Umbrella motion of cyanamide

Let x measure the pyramidal distortion at the N of NH₂ in cyanamide (SMILES N#CN), as mass-weighted distance from planarity along a relaxed path, in units of 0.77 √u Å. In cm⁻¹, on the whole line,

H = −28.4 d²/dx² + V, V = −1768x² + 1616x⁴.

V was fitted to CCSD(T)/def2-TZVPP energies for |x| ≤ 1.2 (rms error 20 cm⁻¹); the rounded numbers define H. Bound the lowest even and odd levels, E₀ and E₁, and their difference δ. All claims are about this model, not about experiment.

Bounds, including derived ones and any figure marked "at most", are rounded outwards (lower ones down, upper ones up). Widths, ratios and the percentage come from the printed numbers.

V has minima of −483.6 at x = ±0.740, with harmonic quantum 633.8. A tangent to V as a function of x² is an oscillator that lies under it:

V ≈ −496 + 22.528x² + 1616(x² − 0.554)².

Dropping the last term gives E₀ ≥ −471, from −496.0 + √(28.4·22.528). That falls short of the best upper bound below by 95% of the zero-point energy, 263.9. The tangent at x² = 0.6 gives E₁ ≥ −373, from −581.8 + 3√(28.4·171.2).

Bazley and Fox keep part of what was dropped: R² ≥ RPR for any projector P. For that take

V = −6464 + 4696x² + 1616(x² − 2)².

Its oscillator has states |n⟩ at −6464 + 365.194(2n + 1), and R = x² − 2 has ⟨n|R|n⟩ = 0.03888(2n + 1) − 2 and ⟨n + 2|R|n⟩ = 0.03888√((n + 1)(n + 2)). The rest of V is 1616R². With P on the first N states of a given parity, only finitely many levels move. For N = 1, R|0⟩ = −1.961|0⟩ + 0.05499|2⟩, so the even block is

[116.3, −174.3; −174.3, −4633.1],

with lowest eigenvalue at least −4640; the first unmoved even level is −3177. The smaller of the two bounds E₀, and is still below the tangent bound. Upper ends in the table are Ritz values in the same N + 1 states.

N | E₀ | E₁ | δ | width/final δ | time
1 | [−4640, −38] | [−3913, 48] | [−3875, 4688] | 210 | 8 ms
2 | [−3189, −138] | [−2469, −104] | [−2331, 3085] | 130 | 9 ms
4 | [−400, −217] | [−182.3, −177.2] | [34, 223] | 4.5 | 10 ms
6 | [−219.93, −219.69] | [−178.24, −178.12] | [41.45, 41.81] | 0.0087 | 10 ms
8 | [−219.70020, −219.69987] | [−178.12743, −178.12685] | [41.57244, 41.57335] | 2.2×10⁻⁵ | 10 ms
10 | [−219.6998857, −219.6998843] | [−178.1268944, −178.1268911] | [41.572989, 41.572995] | 1.4×10⁻⁷ | 10 ms

The two brackets separate at N = 4. At N = 4 the lower bound on E₀ is off by at most 190 and the upper one by at most 2.7. The last row also gives E₂ in [181.64016, 181.64018] and E₃ in [458.90797, 458.90800]. Since E₀ < V(0) = 0, the ground state of cyanamide dips at planarity; the higher eigenvalues of the last row's matrices show that exactly 2 levels lie below the barrier. E₃ − E₂ is 6.7 times δ. The semiclassical estimate 633.8·exp(−1.212)/√(eπ) = 64.5, with the barrier integral at the harmonic level, is 1.55 times δ.

With the same V and other masses, and R chosen afresh for each:

change | kinetic coefficient | N | E₀ | δ | lower end/41.572989
D for H throughout | 16.7 | 10 | [−265.014, −265.013] | [11.889, 11.890] | 0.286
T for H throughout | 12.7 | 10 | [−288.013, −288.012] | [5.3316, 5.3318] | 0.128

Gaps and ratios use the printed bounds unless stated. Intermediate decimals and uncertified values are each rounded from full precision. The final bounds are the row N = 10, and the worked block is the row N = 1.